Counting the levels of FO¹⁶⁺ under −8 at R = 3

An electron in ℝ³ has H = −½Δ − 9/r_A − 8/r_B in atomic units, with A and B fixed 3 apart. How many states, not counting spin, lie below E = −8?

Intervals for energies are rounded outwards (lower ends down, upper ends up). The percentage comes from the printed numbers.

The united atom, of charge 17, has n < 17/4 there, or 1 + 4 + 9 + 16 = 30 states. Separate atoms, each shifted by the other charge over R, have 1 + 4 = 5 on A under −16/3 and 1 + 4 = 5 on B under −5. The classical phase space holds 12.8. None of this is a proof.

With ξ = (r_A+r_B)/3, η = (r_B−r_A)/3 and axial angular momentum ±m, 2r_Ar_B(H + 8) splits into
X = −∂(ξ²−1)∂ + m²/(ξ²−1) + 36(ξ²−1) − 51ξ and Y = −∂(1−η²)∂ + m²/(1−η²) + 36(1−η²) − 3η.
Its positive prefactor keeps the number of negative directions, so each pair of eigenvalues with αᵢ + βⱼ < 0 is one level under −8, whose united-atom name has l = j+m and n = i+l+1. On Laguerre and Legendre series X and Y are diagonal plus squares. Dropping all squares gives αᵢ ≥ 12(2i+m+1) − m²/4 − 64.8125 and βⱼ ≥ l(l+1) − 3. Keeping the squares among the first N and L coefficients raises these floors, and setting the other coefficients to zero gives ceilings. That brackets the number of levels at each m:
N | L | m=0 | m=1 | m≥2 | states | time
0 | 0 | 0–16 | 0–10 | 0–7 | 0–50 | 1 ms
2 | 3 | 5–13 | 2–7 | 0–2 | 9–31 | 6 ms
3 | 5 | 6–9 | 2–3 | 0 | 10–15 | 6 ms
4 | 7 | 7 | 2 | 0 | 11 | 8 ms

Here are the eigenvalues, each certified to a unit in its last place, and the last β with which each α has a negative sum. All of them grow with m, so the first empty m ends the list.
m = 0: α = −42.8, −23.1, 1.1, …; β = 8.2, 13.7, 27.9, 31.9, 40.7, 49.3, …. −42.8 pairs up to 40.7 (1sσ to 5gσ); −23.1 pairs up to 13.7 (2sσ, 3pσ).
m = 1: α = −34.2, −12.0, …; β = 19.4, 24.2, 35.4, …. −34.2 pairs up to 24.2 (2pπ, 3dπ).
m = 2: α = −25.3, …; β = 30.3, …. No sum is negative.
That makes exactly 7 + 2×(2) = 11 states.

Compared with the united atom, 5gσ has sunk below −8 while 3sσ, 3pπ, 3dδ, 4sσ, 4pσ, 4pπ, 4dσ, 4dπ, 4dδ, 4fπ, 4fδ and 4fφ have risen above −8. The last level in is 5gσ, in [−8.50, −8.49], and the first out is 4fπ, in [−7.79, −7.78]. Phase space was 16% too high.

At R = 1.5, X's last terms become 9(ξ²−1) − 25.5ξ, and Y's 9(1−η²) − 1.5η.
m = 0: α = −24.1, −15.6, −3.0, …; β = 3.7, 6.1, 11.2, 16.6, 24.6, …. −24.1 pairs up to 16.6 (1sσ to 4fσ); −15.6 pairs up to 11.2 (2sσ to 4dσ).
m = 1: α = −21.4, −10.3, 4.0, …; β = 8.4, 11.1, 17.0, 24.8, …. −21.4 pairs up to 17.0 (2pπ to 4fπ); −10.3 pairs up to 8.4 (3pπ).
m = 2: α = −18.2, −5.0, …; β = 13.4, 17.9, 25.4, …. −18.2 pairs up to 17.9 (3dδ, 4fδ).
m = 3: α = −14.7, …; β = 19.9, …. No sum is negative.
That makes exactly 7 + 2×(4 + 2) = 19 states. From R = 3, the list gains 3dδ, 3pπ, 4fδ, 4fπ and 4dσ but loses 5gσ.

At R = 6, X's last terms become 144(ξ²−1) − 102ξ, and Y's 144(1−η²) − 6η.
m = 0: α = −81.5, −37.9, 9.9, …; β = 17.2, 28.7, 61.5, 71.8, 100.6, …. −81.5 pairs up to 71.8 (1sσ to 4fσ); −37.9 pairs up to 28.7 (2sσ, 3pσ).
m = 1: α = −60.8, −15.0, …; β = 40.4, 51.4, 82.3, …. −60.8 pairs up to 51.4 (2pπ, 3dπ).
m = 2: α = −40.0, …; β = 63.6, …. No sum is negative.
That makes exactly 6 + 2×(2) = 10 states. From R = 3, the list loses 5gσ.